Lowest level of a ridge on a quantum well with 250 meV barriers

In this cross-section the outer rectangles reach to infinity. The inner column is 8 nm wide, and the inner rows, from the top, 6 and 6 nm high.

  1    2    3
  4   [5]   6
 [7]  [8]  [9]
 10   11   12

Brackets mark the well material, with V = 0 and effective mass m = 0.045. Elsewhere V = 250 meV and m = 0.08. Bound the lowest level E of −∇·c∇ + V in the plane, where c = (38.1/m) meV·nm², and its binding energy below the continuum of the quantum wells. Where is the coarse lower bound's slack?

Bounds, including those on the binding energy, are rounded outwards (lower ones down, upper ones up). Gaps and binding energies come from the printed bounds.

In meV and nm, c = 846.7 in the well and 476.3 outside. Motion along any one column or row costs at least that line's one-dimensional lowest level ε.

line | well widths | ε ≥
column 1, 4, 7, 10 | 6 nm | 71.3
column 2, 5, 8, 11 | 12 nm | 29.3
column 3, 6, 9, 12 | 6 nm | 71.3
row 1, 2, 3 | no well | 250
row 4, 5, 6 | 8 nm | 50.6
row 7, 8, 9 | unbounded | 0
row 10, 11, 12 | no well | 250

The outermost lines put the continuum's edge between 71.323 and 71.324. With ε as the potential along the other axis, and the smaller c throughout, the adiabatic bound is E ≥ 49.0 by columns and 39.7 by rows. Hard walls around an 8×12 nm rectangle give E ≤ 846.7×13π²/576 ≤ 188.7, too high to show binding.

Hersch's method gives each shared border its own number p, and adds p∫ψ² over that border to the energy on one side and −p∫ψ² on the other, which changes nothing in total. Each rectangle then separates into intervals with these Robin coefficients at their ends (c∂ψ/∂n + pψ = 0), and E is at least the lowest rectangle's level. The table gives each interval's two coefficients and its ground state, with rounded constants and coordinates measured within the rectangle, and adds up the exact levels, each rounded down.

rectangle | x ends: ground state | y ends: ground state | level ≥
1 | (open, −275): exp(0.577x) | (−125, open): exp(−0.262y) | 250 − 158.8 − 32.9 = 58.3
2 | (275, 275): sin(0.280x + 0.45) | (−330, open): exp(−0.693y) | 250 + 37.3 − 228.7 = 58.6
3 | (−275, open): exp(−0.577x) | (−125, open): exp(−0.262y) | 250 − 158.8 − 32.9 = 58.3
4 | (open, −205): exp(0.430x) | (−220, 125): cosh(0.463(6−y) + 0.64) | 250 − 88.3 − 102.1 = 59.6
5 | (205, 205): cos(0.213x − 0.85) | (−40, 330): sin(0.150(6−y) + 0.37) | 38.2 + 18.9 = 57.1
6 | (−205, open): exp(−0.430x) | (−220, 125): cosh(0.463(6−y) + 0.64) | 250 − 88.3 − 102.1 = 59.6
7 | (open, −85): exp(0.100x) | (300, 220): cos(0.277y − 0.91) | −8.6 + 64.9 = 56.3
8 | (85, 85): cos(0.149x − 0.59) | (305, 40): sin(0.210y + 0.53) | 18.6 + 37.5 = 56.1
9 | (−85, open): exp(−0.100x) | (300, 220): cos(0.277y − 0.91) | −8.6 + 64.9 = 56.3
10 | (open, −35): exp(0.0735x) | (open, −300): exp(0.630y) | 250 − 2.6 − 189.0 = 58.4
11 | (35, 35): cos(0.129x − 0.52) | (open, −305): exp(0.640y) | 250 + 7.9 − 195.4 = 62.5
12 | (−35, open): exp(−0.0735x) | (open, −300): exp(0.630y) | 250 − 2.6 − 189.0 = 58.4

Hence E ≥ 56.1, set by rectangle 8. Subdividing tightens this. Each row below uses the optimal p on its grid for the lower bound, and Rayleigh–Ritz with piecewise biquadratic functions for the upper one. Those end in exponential tails.

parts per inner side | per open side | numbers p | lower | upper | gap/binding | time
1 | 1 | 17 | 56.80 | 63.49 | 55% | 8 ms
2 | 2 | 82 | 58.51 | 59.50 | 8.1% | 20 ms
4 | 4 | 356 | 58.91 | 59.11 | 1.6% | 40 ms
8 | 8 | 1480 | 59.038 | 59.088 | 0.41% | 0.2 s
16 | 17 | 6484 | 59.072 | 59.085 | 0.11% | 1.0 s

It binds by 12.238 to 12.252 meV (the table divides by the first), where the adiabatic bound allows 22.4 and the certificate 15.3.

With undivided rectangles, the best p makes all 12 levels equal, and their Lagrange multipliers act as probabilities. On the best trial state the 12 inequalities have a total slack of 59.085 − 56.80 ≈ 2.3. The shares, uncertified, are:

rectangle | multiplier | trial probability | slack
8 | 34.2% | 37.8% | 7.9%
5 | 24.6% | 23.3% | 9.1%
7, 9 (each) | 16.5% | 15.1% | 8.8%
4, 6 (each) | 2.0% | 2.2% | 31.6%
11 | 1.5% | 1.8% | <0.1%
10, 12 (each) | 1.0% | 0.9% | 0.2%
2 | 0.7% | 0.6% | 0.5%
1, 3 (each) | <0.1% | <0.1% | 0.7%
sum as rounded | 100.0% | 99.9% | 100.1%